Gap of a frustration-free condensate with 3 modes

N bosons with annihilators a, b, c have the Hamiltonian H/N, where H = 3B₁†B₁ + 2B₂†B₂ + B₃†B₃ + 3B₄†B₄ + 3B₅†B₅ and
B₁ = 2a² − ab
B₂ = 4a² − bc
B₃ = 2ac − b²
B₄ = b² − bc
B₅ = b² − c²
Bound the least nonzero level Δ as N → ∞.

All bounds are rounded outwards (lower ones down, upper ones up). The percentage width comes from the printed bounds.

H is a sum of positive terms hᵢⱼ, one for each pair of particles. On monomials in the creation operators it acts by differentiation, and is an integer matrix. Two particles: H = [[88,−6,0,0,−8,0], [−12,3,0,0,0,0], [0,0,4,−4,0,0], [0,0,−2,14,−3,−6], [−16,0,0,−6,5,0], [0,0,0,−6,0,6]] on a²,ab,ac,b²,bc,c². So a pair term has norm at most 90.329.

Upper bounds. A condensate φ on which every B vanishes has zero energy. Move one boson to an eigenvector of the weighted sum of ∇B∇Bᵀ/|φ|². That state is an eigenstate of H/N up to an error of order 1/√N, so each nonzero eigenvalue x is at least Δ. For example, by amplitudes a:b:c,
1:2:2 has [[52,−18,−8], [−18,29,−20], [−8,−20,24]]/3, x(x² − 35x + 296) = 0, so Δ ≤ (35 − √41)/2 ≤ 14.299.

Lower bounds. H² sums products of pair terms that coincide (≥ 0), share one particle (T) or are disjoint (R ≥ 0). If T + tR ≥ κH for n particles and some fixed t, averaging over the n-subsets of N particles gives T + tR(n − 3)/(N − 3) ≥ κH(N − 2)/(n − 2). For large N the left side is at most H², so Δ ≥ κ/(n − 2). For n = 3, κ is the least generalized eigenvalue away from the zero mode. On the class of connected states on which H acts:
a³,a²b,a²c,ab²,abc,ac²,b³,b²c,bc²,c³: H = [[264,−12,0,0,−8,0,0,0,0,0], [−36,94,0,−12,0,0,0,−16,0,0], [0,0,96,−4,−6,0,0,0,−16,0], [0,−12,−4,20,−3,−6,0,0,0,0], [−48,0,−12,−6,12,0,−12,0,0,0], [0,0,0,−6,0,14,0,−4,0,0], [0,0,0,0,−2,0,42,−6,−6,0], [0,−16,0,0,0,−4,−18,24,−6,−18], [0,0,−16,0,0,0,−18,−6,16,0], [0,0,0,0,0,0,0,−6,0,18]], T = [[46680,−3204,96,144,−1464,0,96,192,0,0], [−9612,1562,48,−276,228,136,144,−400,96,288], [288,48,1568,−356,−102,0,360,48,−304,0], [432,−276,−356,194,−15,−84,36,24,64,0], [−8784,456,−204,−30,366,0,−432,48,48,0], [0,136,0,−84,0,128,72,−80,0,0], [96,48,120,12,−72,24,1230,−246,−192,108], [576,−400,48,24,24,−80,−738,500,−54,−396], [0,96,−304,64,24,0,−576,−54,242,0], [0,96,0,0,0,0,108,−132,0,216]], κ = −1.309
That proves nothing.

Lower bounds on Δ as n grows. Knabe's version uses only the n-particle gap ε and the pair term's norm, and the other columns are κ/(n − 2):
n | largest matrix | gap ε of H ≥ | Knabe (ε − 90.329)/(n − 2) | t = 0 | t = 1 | t = 100 | seconds
3 | 10 | 8.294 | none | fails (≈ −1.3) | fails (≈ −1.3) | fails (≈ −1.3) | 0.01
4 | 15 | 14.66 | none | 0.597 | 1.48 | 13.36 | 0.03
5 | 21 | 22.17 | none | 1.25 | 2.70 | 13.96 | 0.03
7 | 36 | 41.17 | none | 1.81 | 4.44 | 14.17 | 0.03
10 | 66 | 79.42 | none | 2.19 | 6.60 | 14.240 | 0.04
15 | 136 | 164.2 | 5.68 | 2.48 | 9.48 | 14.268 | 0.08
25 | 351 | 327.8 | 10.3 | 2.75 | 12.3 | 14.283 | 0.6

So 14.283 ≤ Δ ≤ 14.299, a width of 0.11% of the upper bound. A worst state (uncertified) at n = 25, t = 100 has mean composition 11:44:45%, against 11:44:44% (100% in all before rounding) for the best condensate above.